Certifying the spin gap of a C₁₄H₁₂ hydrocarbon with two hexagons in the Pariser–Parr–Pople model

The molecule is C₁₄H₁₂, with the SMILES C=C1C=CC=CC1=C1C=CC=CC1=C. Its 14 carbons, numbered in that order, have one π orbital each, and the 15 bonds are 1–2–…–14, 2–7 and 8–13. The Hamiltonian is H = −t Σ hᵢⱼ + U Σ nᵢ↑nᵢ↓ + Σ Vᵢⱼ(nᵢ − 1)(nⱼ − 1), where hᵢⱼ = Σσ (c†ᵢσ cⱼσ + h.c.) hops along a bond. Here t = 2.4 eV and U = 11.26 eV. The geometry is idealized as flat, with bonds of 1.4 Å, regular rings and radial bonds from the rings; 2–7–8–13 is trans. The last sum has each pair of atoms once. At r Å apart, Vᵢⱼ is Ohno's form U/√(1 + (Ur/14.4)²) rounded to 0.01 eV, which at the shortest distances gives 7.59 eV at 1.40 Å, 5.25 eV at 2.425 Å and 4.68 eV at 2.80 Å.

For 14 π electrons in this finite lattice model, E(M) is the lowest energy with Sᶻ = M, that is, with total spin at least M. Is the ground state a singlet, and by what margin?

Bounds are rounded outwards (lower ones down, upper ones up). Gaps and ratios come from the rounded numbers.

The Hückel levels are ±5.672, ±4.773, ±3.193, ±3.007, ±2.908, ±1.911 and ±0.318 eV, so 14 free electrons close a shell below a gap of 0.636 eV. Atom by atom, the frontier orbitals are (0.52, 0.07, −0.27, −0.10, 0.26, 0.14, −0.24, −0.24, 0.14, 0.26, −0.10, −0.27, 0.07, 0.52) at −0.318 eV and (0.52, −0.07, −0.27, 0.10, 0.26, −0.14, −0.24, 0.24, 0.14, −0.26, −0.10, 0.27, 0.07, −0.52) at 0.318 eV. Atoms 1, 3, 5, 7, 9, 11 and 13 form one sublattice, against seven in the other, so Ovchinnikov's rule suggests S = 0.

Free electrons have −43.56 eV at M = 0 and −42.93 eV at M = 1. With the interaction, matrix-product states of bond dimension 200 give E(0) ≤ −31.367 eV and E(1) ≤ −31.116 eV.

The trial states suggest Δ = E(1) − E(0) ≈ 0.251 eV, but a positive lower bound on Δ needs a lower bound on E(1) above −31.367 eV. We minimize ⟨H⟩ over moments for which ⟨A†B⟩ is a positive semidefinite matrix, and verify the dual solution in interval arithmetic. The sector enters as ⟨A†Z⟩ = 0 for Z = Σnᵢ − 14 and, for M = 1, the total Sᶻ − 1. Moments are averaged over particle–hole conjugation and the twofold symmetry of H. Rung 0 draws A and B from 1, cᵢσ, nᵢ, nᵢ↑nᵢ↓, cᵢ↑cᵢ↓ and the spins Sᵢ, and each later rung adds a family, all together with adjoints, spin-rotated images and i ↔ j.

rung | added | moments | seconds | E(0) ≥ | E(1) ≥ | Δ ≥ | Δ ≤
0 | – | 231 and 399 | 0.2 | −43.563 | −42.928 | −11.561 | 12.447
1 | nᵢ↓cᵢ↑ on the 14 atoms | 301 and 539 | 0.4 | −37.784 | −37.087 | −5.720 | 6.668
2 | c†ᵢσ cⱼσ′ and cᵢσ cⱼσ′ on the 15 bonds | 697 and 1443 | 3.1 | −33.832 | −33.030 | −1.663 | 2.716
3 | Sᶻᵢcⱼ↑ + S⁻ᵢcⱼ↓ on the 15 bonds | 969 and 1980 | 6.0 | −33.146 | −32.648 | −1.281 | 2.030
4 | nᵢcⱼ↑ on the 15 bonds | 1411 and 2867 | 22 | −32.638 | −32.150 | −0.783 | 1.522
5 | c†ⱼ↓cᵢ↑cᵢ↓ on the 15 bonds | 2023 and 4094 | 50 | −32.524 | −32.013 | −0.646 | 1.408

No rung proves Δ > 0: the last leaves 0.897 eV between the bounds on E(1), which is 3.6 times the expected gap. The differences of each rung's two lower bounds, 0.697, 0.802, 0.498, 0.488 and 0.511 eV from rung 1 on, are only estimates. At rung 3, a rotation-invariant mixture with only ⟨S²⟩ ≥ 2 has 969 moments and gives E(1) ≥ −33.143 eV, a loss of 0.495 eV.

Some uncertified moments at rung 5, beside the symmetry-averaged trial states', are:

moment | M = 0, optimum | M = 0, trial | M = 1, optimum | M = 1, trial
⟨Sᶻ₁⟩ | 0.000 | 0.000 | 0.310 | 0.353
⟨Sᶻ₂⟩ | 0.000 | 0.000 | −0.027 | −0.046
⟨Sᶻ₃⟩ | 0.000 | 0.000 | 0.082 | 0.089
⟨Sᶻ₄⟩ | 0.000 | 0.000 | 0.001 | −0.023
⟨Sᶻ₅⟩ | 0.000 | 0.000 | 0.066 | 0.073
⟨Sᶻ₆⟩ | 0.000 | 0.000 | 0.011 | −0.014
⟨Sᶻ₇⟩ | 0.000 | 0.000 | 0.059 | 0.067
⟨h₁₂⟩ | 1.236 | 1.227 | 1.101 | 1.059
⟨h₂₃⟩ | 1.029 | 0.986 | 1.091 | 1.086
⟨h₂₇⟩ | 0.936 | 0.939 | 0.982 | 1.010
⟨h₃₄⟩ | 1.350 | 1.405 | 1.286 | 1.313
⟨h₄₅⟩ | 1.159 | 1.132 | 1.218 | 1.239
⟨h₅₆⟩ | 1.316 | 1.354 | 1.242 | 1.247
⟨h₆₇⟩ | 1.135 | 1.123 | 1.206 | 1.255
⟨h₇₈⟩ | 0.943 | 0.887 | 0.792 | 0.663

For the plain Hubbard model on the same graph, in units of t, the first rungs give these lower bounds on Δ.

model | E(0) ≤ | E(1) ≤ | difference | rung 1 | rung 2 | rung 3
Hubbard, U = 1t | −14.936 | −14.792 | 0.144 | −0.027 | −0.027 | 0.060
Hubbard, U = 2t | −12.274 | −12.171 | 0.103 | −0.434 | −0.426 | −0.134
Hubbard, U = 4t | −8.431 | −8.334 | 0.097 | −1.094 | −1.054 | −0.413